Relaxation rate of the Fredrickson–Andersen chain

In equilibrium the sites of an infinite chain independently hold 0 or 1, with probabilities 4/5 and 1/5. Site i is redrawn at rate 1 if at least one of the sets {i − 1} and {i + 1} holds only 1's, and is frozen otherwise. Bound the generator's gap Δ.

All bounds are rounded outwards (lower ones down, upper ones up). The percentage width comes from the printed bounds, as does the percentage after “at least”, which is rounded down.

Minus the generator is H = Σhᵢ, where hᵢ = g(1 − average over site i), and the rate g depends on the context, which is written with a dot for that site. A site with 1 on its right is always mobile, so that string can spread to free any site, and only constants are invariant.

On 2 free sites (in parentheses) between fixed ones, the nonzero blocks of H are
0(00,01,10,11)1 (and 1 more with this spectrum): [[1,−1,0,0], [−4,5,0,−1], [0,0,1,−1], [0,−4,−4,8]]/5, characteristic polynomial x(x − 1)(5x² − 10x + 1), eigenvalues 0, (5 − 2√5)/5, 1, (5 + 2√5)/5
0(01,10,11)0: [[1,0,−1], [0,1,−1], [−4,−4,8]]/5, eigenvalues 0, 1/5, 9/5
1(00,01,10,11)1: [[2,−1,−1,0], [−4,5,0,−1], [−4,0,5,−1], [0,−4,−4,8]]/5, eigenvalues 0, 1 (×2), 2

On 3 free sites, the slowest blocks of H are
0(000,001,010,011,100,101,110,111)1 (and 1 more with this spectrum): [[1,−1,0,0,0,0,0,0], [−4,5,0,−1,0,0,0,0], [0,0,2,−1,0,0,−1,0], [0,−4,−4,9,0,0,0,−1], [0,0,0,0,2,−1,−1,0], [0,0,0,0,−4,5,0,−1], [0,0,−4,0,−4,0,9,−1], [0,0,0,−4,0,−4,−4,12]]/5, characteristic polynomial x(x − 1)(625x⁶ − 5000x⁵ + 14850x⁴ − 20060x³ + 11825x² − 2260x + 84), eigenvalues 0, 0.0485, 0.253, 1, 1.11, …
0(001,010,011,100,101,110,111)0: [[1,0,−1,0,0,0,0], [0,2,−1,0,0,−1,0], [−4,−4,9,0,0,0,−1], [0,0,0,1,0,−1,0], [0,0,0,0,1,0,−1], [0,−4,0,−4,0,9,−1], [0,0,−4,0,−4,−4,12]]/5, characteristic polynomial x(5x² − 10x + 1)(625x⁴ − 3125x³ + 4325x² − 1435x + 122), eigenvalues 0, (5 − 2√5)/5, 0.134, 0.296, 1.73, …

Upper bounds. A test function Σₓe^(ikx)uₓ gives Δ ≤ f/S, its Dirichlet form over its variance, per site. Below, [w] is 1 where the string w occurs and 0 elsewhere. For u = [000000] at k = 0, f sums probability × rate × |change|² over one direction of each move that contributes: 00000(1→0)1 0.013107 × 4/5 × 1; 1(1→0)00000 0.013107 × 4/5 × 1. S is the Fourier sum of the covariances at all distances, and both come from unrounded values. The best few distinct bounds from each length of string, with k the best multiple of π/2 or π/3 for each u:
u | mean | covariance at distance 0, 1, … | k | S | f | Δ ≤
[0] | 4/5 | 4/25 | 0 | 4/25 | 36/625 | 9/25
[00] | 16/25 | 144/625, 64/625 | 0 | 272/625 | 32/625 | 2/17
[01] | 4/25 | 84/625, −16/625 | 0 | 52/625 | 4/625 | 1/13
[000] | 64/125 | 0.250, 0.147, 0.0655 | 0 | 2112/3125 | 128/3125 | 2/33
[001] | 16/125 | 0.112, −256/15625, −256/15625 | 0 | 144/3125 | 32/3125 | 2/9
[0000] | 256/625 | 0.242, 0.160, 0.0944, 0.0419 | 0 | 325888/390625 | 512/15625 | 50/1273
[00000] | 1024/3125 | 0.220, 0.155, 0.102, 0.0604, … | 0 | 0.909 | 0.0262 | 0.0289
[000000] | 0.262 | 0.193, 0.141, 0.0991, 0.0655, … | 0 | 0.9162 | 0.02097 | 0.0229
Optimizing u on 2, 3, 7, 9 sites (2, 4, 64, 256 parameters, 0.3 s) gives Δ ≤ 0.0479, 0.0253, 0.0103, 0.00825 at k = 0.

Lower bounds. Let εₘ be the least nonzero level of m consecutive terms with the worst fixed boundary. Terms more than 1 apart commute, so their products are ≥ 0, and ‖h‖ ≤ 1. Squaring the block and adding its translates, as Knabe did, then gives Δ ≥ (mεₘ − 1)/(m − 1), which no length below makes positive. More flexibly, a semidefinite program makes Σᵢⱼhᵢhⱼ/(m − |i − j|) − γΣhᵢ/m + Y⊗1 − 1⊗Y ≥ 0 on the block, where Y acts on the excited states of m − 1 terms, within each class of strings that they connect. Over all translates Y cancels and only distant products are missing, so H² ≥ γH and Δ ≥ γ.
m | largest matrix | εₘ ≥ | that boundary | unknowns in Y | γ | seconds
2 | 4 | 0.1055 | 0…1 | 3 | fails (≈ −0.60) | 0.01
3 | 8 | 0.0484 | 0…1 | 21 | fails (≈ −0.016) | 0.01
4 | 16 | 0.0284 | 0…1 | 105 | 0.000761 | 0.03
5 | 32 | 0.0191 | 0…1 | 465 | 0.00133 | 0.1
6 | 64 | 0.0141 | 0…1 | 1953 | 0.00136 | 2
7 | 128 | 0.0110 | 0…1 | 8001 | 0.00137 | 85
8 | 256 | 0.00902 | 0…1 | – | not run | 0.2

What mattered at m = 6. Each version of that inequality is limited by a worst block state (uncertified), whose products at distance 0, 1, … add up to about the best γ, in units of its energy. With Y = 0 it has 7, 19, 24, 24, 19, 7% of its energy on successive terms (averaged over degenerate states), whereas Y forces equal shares.
version | % of its energy in the leading contexts | products by distance | γ
Y = 0 | 0·1: 43, 1·0: 43, 1·1: 14 | 1.000, −1.231, 0.060, 0.003, 0.0001, ≈0 | none
no products beyond distance 1 | 1·1: 38, 0·1: 31, 1·0: 31 | 1.000, −1.285 | none
full | 0·1: 48.4, 1·0: 48.4, 1·1: 3.2 | 1.0000, −1.0276, 0.0282, 0.0008, ≈0, ≈0 | 0.00136

So 0.00137 ≤ Δ ≤ 0.00825, a width of 83% of the upper bound. The level ε₈ exceeds Δ by at least 9.3%.